Casimir inequalities for the spin-1 Heisenberg twisted AB₂ chain

Each cell n ∈ ℤ has spins aₙ, bₙ and cₙ of length 1 (ħ = 1), and

H = Σₙ [2 (aₙ·bₙ + cₙ·aₙ₊₁) + 3 (aₙ·cₙ + bₙ·aₙ₊₁)].

Bound the ground-state energy per cell, e, in exact rationals by adding angular momenta.

Bounds and percentage ranges are rounded outwards (lower ends down, upper ends up), but a fraction's decimal after ≈ is rounded to the nearest. The gap and percentages come from the printed bounds.

Averaged over n, let x = ⟨aₙ·bₙ + cₙ·aₙ₊₁⟩/2 and y = ⟨aₙ·cₙ + bₙ·aₙ₊₁⟩/2, so that e = 4x + 6y. A block here is two groups of spins, with one coupling inside each and one between them. The pairs in a group of total length A add up to [A(A + 1) − Σs(s + 1)]/2, and groups of lengths A ≥ B have a scalar product in [−B(A + 1), AB]. A block's lowest level, averaged over its images under the lattice's symmetries, is a linear inequality on the means, and a linear program combines these.

Single bonds give x ≥ −2 and y ≥ −2, so e ≥ −8 − 12 = −20.

Blocks of three spins:
- a₁·(b₁ + c₁) ≥ −1×(2 + 1), so x + y ≥ −3 (the last optimum had −4).
- a₂·(b₁ + c₂) ≥ −1×(2 + 1), so y ≥ −3/2 (was −2).
Then e = 4(x + y) + 2y ≥ −12 − 3 = −15. An optimal point is x = −3/2, y = −3/2.

Blocks of four spins:
- a₂·(b₁ + c₁ + b₂) ≥ −1×(3 + 1), so 2x + y ≥ −4 (was −9/2).
- a₂·(b₁ + c₁ + c₂) ≥ −1×(3 + 1), so x + 2y ≥ −4 (was −9/2).
Then e = (2/3)(2x + y) + (8/3)(x + 2y) ≥ −8/3 − 32/3 = −40/3 ≈ −13.3333. An optimal point is x = −4/3, y = −4/3.

Blocks of five spins:
- a₂·(b₁ + c₁ + b₂ + c₂) ≥ −1×(4 + 1), so x + y ≥ −5/2 (was −8/3).
Then e = 2(x + y) + 2(x + 2y) ≥ −5 − 8 = −13. An optimal point is x = −1, y = −3/2. Such blocks of six gain nothing in x and y alone.

All two-group blocks of up to six among seven consecutive spins (ordered a₁, b₁, c₁, a₂, …), with 12 unknowns, stay at −13.

From above, take products of blocks in which two groups at full length are coupled to their least total spin. The projection theorem gives the moments, and a bond between blocks has their product. Periods of 1, 2 and 3 cells were searched.
- Single spins, repeated every cell: point a₁ up and b₁, c₁ down. Then x = −1 and y = −1, so e ≤ −10.
- Pairs: nothing lower was found.
- Up to five spins, repeated every two cells: couple b₁ + c₁ + b₂ + c₂ (spin 4) with a₂ to total spin 3, pointing down, so that, for example, ⟨b₁·a₂⟩ = −5/4, ⟨bᶻ₁⟩ = −15/16 and ⟨aᶻ₂⟩ = 3/4; point a₁ up. Then x = (−2×15/16 − 2×5/4)/4 = −35/32 and y = (−2×15/16 − 2×5/4)/4 = −35/32, so e ≤ −175/16 = −10.9375.

Numerically, weighted clusters of 8 spins certify e ≥ −12.463 (0.1 s for the best cluster tried), and a matrix-product state of bond dimension 32 certifies e ≤ −12.340 (0.8 s). The gap between the rational bounds −13 and −175/16 is 2.063, about 17% of |e| ≈ 12.340. By the numerical bounds, the rational lower bound's own error is 26 to 32% of that gap.

The matrix-product state has x = −1.1071 and y = −1.3186 (uncertified). Its excess over −13 is the sum of each inequality's slack times its multiplier:

inequality | slack | multiplier | product
x + y ≥ −5/2 | 0.0743 | 2 | 0.1486
x + 2y ≥ −4 | 0.2557 | 2 | 0.5114

These products, from the rounded means, add up to 0.6600.

With coupling J on the y bonds, e = 4x + 2Jy. Other blocks then matter too:
- a₂·(c₁ + b₂) ≥ −1×(2 + 1), so x ≥ −3/2.

J | optimal x, y | e ≥
0 to 2 | −3/2, −1 | −6 − 2J
2 to 8 | −1, −3/2 | −4 − 3J